³⁵Cl in Elliott's model with Majorana exchange and pairing: Casimir bounds

³⁵Cl is modelled as nine protons and ten neutrons in the sd shell, a finite basis of six oscillator orbitals, outside ¹⁶O. In MeV,
H = −0.05 Q·Q − 0.5 M − 0.4 P,
where Q = Σ √(16π/5) r²Y₂ is Elliott's quadrupole operator within the shell (oscillator length 1), M sums the exchange of positions over all pairs, and P is isovector pairing, which has the eigenvalue 6 on one fully coherent L = S = 0 pair. Bound the ground-state energy E.

Bounds are rounded outwards (lower ones down, upper ones up). Gaps come from the printed numbers.

E is at least the sum of the terms' separate minima, which group theory bounds. Q·Q = 4C − 3L(L + 1) ≤ 4C, with the SU(3) Casimir C = λ² + μ² + λμ + 3λ + 3μ. The orbital symmetry is a Young diagram of 19 boxes, with at most four columns (for the four spin–isospin states). Its greatest C comes from giving its rows to orbitals (n_z, n_x, n_y) in an extreme order, with λ = Σ(n_z − n_x) and μ = Σ(n_x − n_y). For [4 4 4 4 3],
4·(2,0,0) + 4·(1,1,0) + 4·(1,0,1) + 4·(0,2,0) + 3·(0,1,1) = (16, 15, 7), so (λ, μ) = (1, 8) and C = 100.
M is fixed by the diagram, as pairs in a row minus pairs in a column: 27 − 36 = −9.
The six diagrams are:
diagram | quanta | (λ, μ) | C | M | −0.2 C − 0.5 M
[4 4 4 4 3] | (16, 15, 7) | (1, 8) | 100 | −9 | −15.5
[4 4 4 4 2 1] | 4·(2,0,0) + 4·(1,1,0) + 4·(1,0,1) + 4·(0,2,0) + 2·(0,1,1) + (0,0,2) = (16, 14, 8) | (2, 6) | 76 | −12 | −9.2
[4 4 4 3 3 1] | 4·(2,0,0) + 4·(1,1,0) + 4·(0,2,0) + 3·(1,0,1) + 3·(0,1,1) + (0,0,2) = (15, 15, 8) | (0, 7) | 70 | −14 | −7
[4 4 4 3 2 2] | 4·(2,0,0) + 4·(1,1,0) + 4·(0,2,0) + 3·(1,0,1) + 2·(0,1,1) + 2·(0,0,2) = (15, 14, 9) | (1, 5) | 49 | −16 | −1.8
[4 4 3 3 3 2] | 4·(2,0,0) + 4·(1,1,0) + 3·(1,0,1) + 3·(0,2,0) + 3·(0,1,1) + 2·(0,0,2) = (15, 13, 10) | (2, 3) | 34 | −19 | 2.7
[4 3 3 3 3 3] | 4·(2,0,0) + 3·(1,1,0) + 3·(1,0,1) + 3·(0,2,0) + 3·(0,1,1) + 3·(0,0,2) = (14, 12, 12) | (2, 0) | 10 | −24 | 10

The SO(5) quasi-spin Casimir gives P = (19 − v)(11 − v)/8 + [t(t + 1) − T(T + 1)]/2, when v nucleons of isospin t are unpaired. For T ≥ 1/2, its greatest values are 45/2 at (v, t, T) = (1, 1/2, 1/2), 21 at (1, 1/2, 3/2), 37/2 at (1, 1/2, 5/2), 35/2 at (3, 3/2, 1/2) and 16 at (3, 1/2, 1/2). Together, E ≥ −15.5 − 0.4·(45/2) = −24.5 MeV.

The density-matrix conditions DQG (⟨O†O⟩ ≥ 0 for O quadratic in the nucleon operators) and T1, T2 (⟨O†O + OO†⟩ ≥ 0 for cubic O), averaged over isospin with ⟨T²⟩ ≥ 3/4, treat the terms together. The caps Q·Q ≤ 400, M ≤ −9 and P ≤ 45/2 can be added to them. Gaps to the best upper bound are shares of the quadrupole energy's cap, 20 MeV, and the relaxations' means are uncertified.
method | bound | gap | ⟨Q·Q⟩ | ⟨M⟩ | ⟨P⟩ | time
separate minima | ≥ −24.50 | 16% | – | – | – | –
DQG | ≥ −27.65 | 32% | 426.02 | −7.56 | 25.30 | 90 ms
DQG, caps | ≥ −24.49 | 16% | 399.61 | −9.00 | 22.50 | 0.1 s
DQG, T1, T2 | ≥ −25.09 | 19% | 417.19 | −8.02 | 20.59 | 0.9 s
DQG, T1, T2, caps | ≥ −24.10 | 14% | 392.20 | −9.00 | 22.47 | 0.7 s
Hartree–Fock | ≤ −18.28 | – | 347.85 | −9.01 | 13.49 | 0.1 s
diagonalization | ≤ −21.21 | – | 392.14 | −9.03 | 15.30 | 0.3 s

The DQG optimum exceeds Q·Q's cap by 26.02, M's cap by 1.44 and P's cap by 2.8. Adding one cap alone raises its bound to −26.55 for Q·Q, −25.20 for M and −27.04 for P. With T1 and T2, the optimum exceeds Q·Q's cap by 17.19 and M's cap by 0.98. In the best trial state, the terms fall short of their caps by 0.05·(400 − 392.14) ≈ 0.39 MeV (Q·Q), 0.5·(−9 − (−9.03)) ≈ 0.02 MeV (M) and 0.4·(22.5 − 15.30) ≈ 2.88 MeV (P). In all, −24.10 ≤ E ≤ −21.21 MeV, with the lower bound from the row for DQG, T1, T2 and caps, whose own certificate isn't printed. Any other diagram raises the separate minima by at least 6.3, and E is at most 3.29 above them, so the ground state has weight at least 1 − 3.29/6.3 ≥ 0.47 in [4 4 4 4 3].